³³Si in the d5/2–s1/2–d3/2 shell model with a quadrupole force, spin 1/2

³³Si is modelled as six protons and eleven neutrons outside an inert ¹⁶O core, in the finite basis of the orbits 0d5/2, 1s1/2 and 0d3/2 at ε = 0, 0.9 and 5.1 MeV. They interact only through the force −0.4 MeV·(r₁r₂/b²)² P₂(cos θ₁₂) between distinct nucleons, for oscillator orbitals of length b. Bound E, the lowest of the 147 levels with spin I = 1/2.

Bounds are rounded outwards (lower ones down, upper ones up). Gaps come from the printed numbers.

Diagonal elements of the interaction V, in MeV:
d5/2–d5/2, J = 0…5: −1.12, −0.74, −0.11, 0.46, 0.56, −0.40
d5/2–s1/2, J = 2, 3: 0.16, −0.80 (T = 0) and −0.16, 0.80 (T = 1)
d5/2–d3/2, J = 1…4: −0.87, 0.30, 0.43, −0.40 (T = 0) and −0.70, −0.08, 0.80, −0.16 (T = 1)
s1/2–s1/2, J = 0, 1: 0, 0
s1/2–d3/2, J = 1, 2: −0.80, −0.16 (T = 0) and 0.80, 0.16 (T = 1)
d3/2–d3/2, J = 0…3: −0.98, −0.20, 0.59, −0.20
Between J = 0 pairs in d5/2, s1/2, d3/2, V ≈ [−1.12, −1.39, −0.34; −1.39, 0, −1.13; −0.34, −1.13, −0.98].

Average over all determinants of protons (d5/2)⁶, neutrons (d5/2)⁶ (s1/2)² (d3/2)³. Pair counts times means of the unrounded V, isospin 0 then 1, are 21·(−0.160) + 45·0.224 for d5/2–d5/2, 6·(−0.400) + 18·0.400 for d5/2–s1/2, 9·(−0.070) + 27·0.070 for d5/2–d3/2, 6·0.400 for s1/2–d3/2 and 3·0.327 for d3/2–d3/2, with a mean of 0 for the other pair. With Σε = 17.1, this centroid, taken without regard to spin, is 33.26.

H is the sum over 136 pairs of V + (ε₁ + ε₂)/16, whose lowest eigenvalues, with their (J, T), are at least −2.444 (0, 1), −2.424 (1, 0), −1.769 (3, 0) and −1.658 (2, 1). So E ≥ 136·(−2.444) ≥ −332.39. By Sasaki's bound one pair state holds at most (17 − 1)/2 = 8 pairs, so filling the multiplets gives E ≥ 24·(−2.444) + 24·(−2.424) + 56·(−1.769) + 32·(−1.658) ≥ −268.96.

Minimizing ⟨H⟩ over two-body density matrices that obey necessary conditions gives a lower bound. Coupled to good angular momentum, the matrix has 63 entries, with ⟨I²⟩ = 3/4 and ⟨T²⟩ ≥ 35/4. D, Q and G require ⟨O†O⟩ ≥ 0 for O = aa, a†a† and a†a, and T1 and T2 require ⟨O†O + OO†⟩ ≥ 0 for a†a†a† and a†a†a, in blocks labelled by the rank and isospin of O. Where a row's optimum clearly violates a block not yet imposed, one is named. The last row gives up isospin averaging, to fix exactly Z = 6 valence protons.
conditions | blocks, largest size | E ≥ | gap | violated eigenvalue | time
D | 10, 5 | −216.28 | 8136% | G(1, 0): −24 | 50 ms
DQ | 20, 5 | 1.54 | 947% | G(1, 0): −2.0 | 70 ms
DG | 22, 8 | 11.87 | 606% | Q(1, 0): −0.31 | 0.1 s
DQG | 32, 8 | 25.24 | 165% | T2(1/2, 1/2): −0.13 | 0.1 s
+T1 | 45, 22 | 25.62 | 152% | T2(1/2, 1/2): −0.13 | 0.3 s
+T2 | 60, 66 | 27.34 | 95% | – | 1 s
+sharp Z | 64, 130 | 29.56 | 22% | – | 26 s
From above, diagonalization (1,469 states, 0.9 s) gives 30.23. So 29.56 ≤ E ≤ 30.23 MeV, with the lower bound from the +sharp Z row, whose own certificate isn't printed. Gaps to that upper bound are shares of 3.03 MeV, the trial state's gain below the centroid.

In the trial state, the DQG certificate's squares make up its gap of 4.99 MeV (Q 52%, G 47%, D 1%). Of its 12 G blocks, these matter most. Listed, from unrounded values, are the lowest eigenvalue at the DQ optimum, the MeV lost if the block is dropped, its squares' value in the trial state, and the main transitions in its leading square (where that is well determined).
block | eigenvalue | loss | value | transitions
(1, 0) | −1.99 | 7.2 | 1.17 | 71% d3/2→d5/2, 13% s1/2→s1/2, 10% d3/2→d3/2
(2, 0) | −1.61 | 1.9 | 0.68 | 54% d3/2→d5/2, 13% d5/2→d5/2, 9% s1/2→d3/2
(3, 0) | −1.26 | 0.098 | 0.18 | 54% d3/2→d5/2, 26% s1/2→d5/2, 11% d5/2→s1/2
(0, 0) | 0.41 | 0.034 | 0.11 | –

The orbits' occupations (uncertified), and the number of pairs in the fullest J = 0 isotriplet:
optimum | d5/2 | s1/2 | d3/2 | pairs
DQ | 10.67 | 2.33 | 4.00 | 13.30
DQG | 10.17 | 2.90 | 3.93 | 2.33
+T1 | 9.89 | 2.73 | 4.38 | 2.58
+T2 | 10.41 | 2.92 | 3.67 | 2.46
diagonalization | 10.37 | 2.93 | 3.69 | 2.42

The lowest level of each of these spins, with the same H, has these two lower bounds and upper bound:
I | DQG | +T2, proton number fixed exactly | E ≤
1/2 | 25.24 | 29.56 | 30.23
3/2 | 25.67 | 29.77 | 30.12
5/2 | 26.40 | 30.35 | 32.05
7/2 | 27.44 | 31.29 | 31.92
9/2 | 28.80 | 32.63 | 33.69
11/2 | 30.48 | 34.43 | 35.14
13/2 | 32.50 | 36.85 | 38.22
These figures can't order I = 1/2 against I = 3/2. Above the I = 3/2 level, I = 7/2 lies at 1.17 to 2.15, I = 5/2 lies at 0.23 to 2.28 and I = 9/2 lies at 2.51 to 3.92 MeV, and I = 11/2 and 13/2 lie above it too.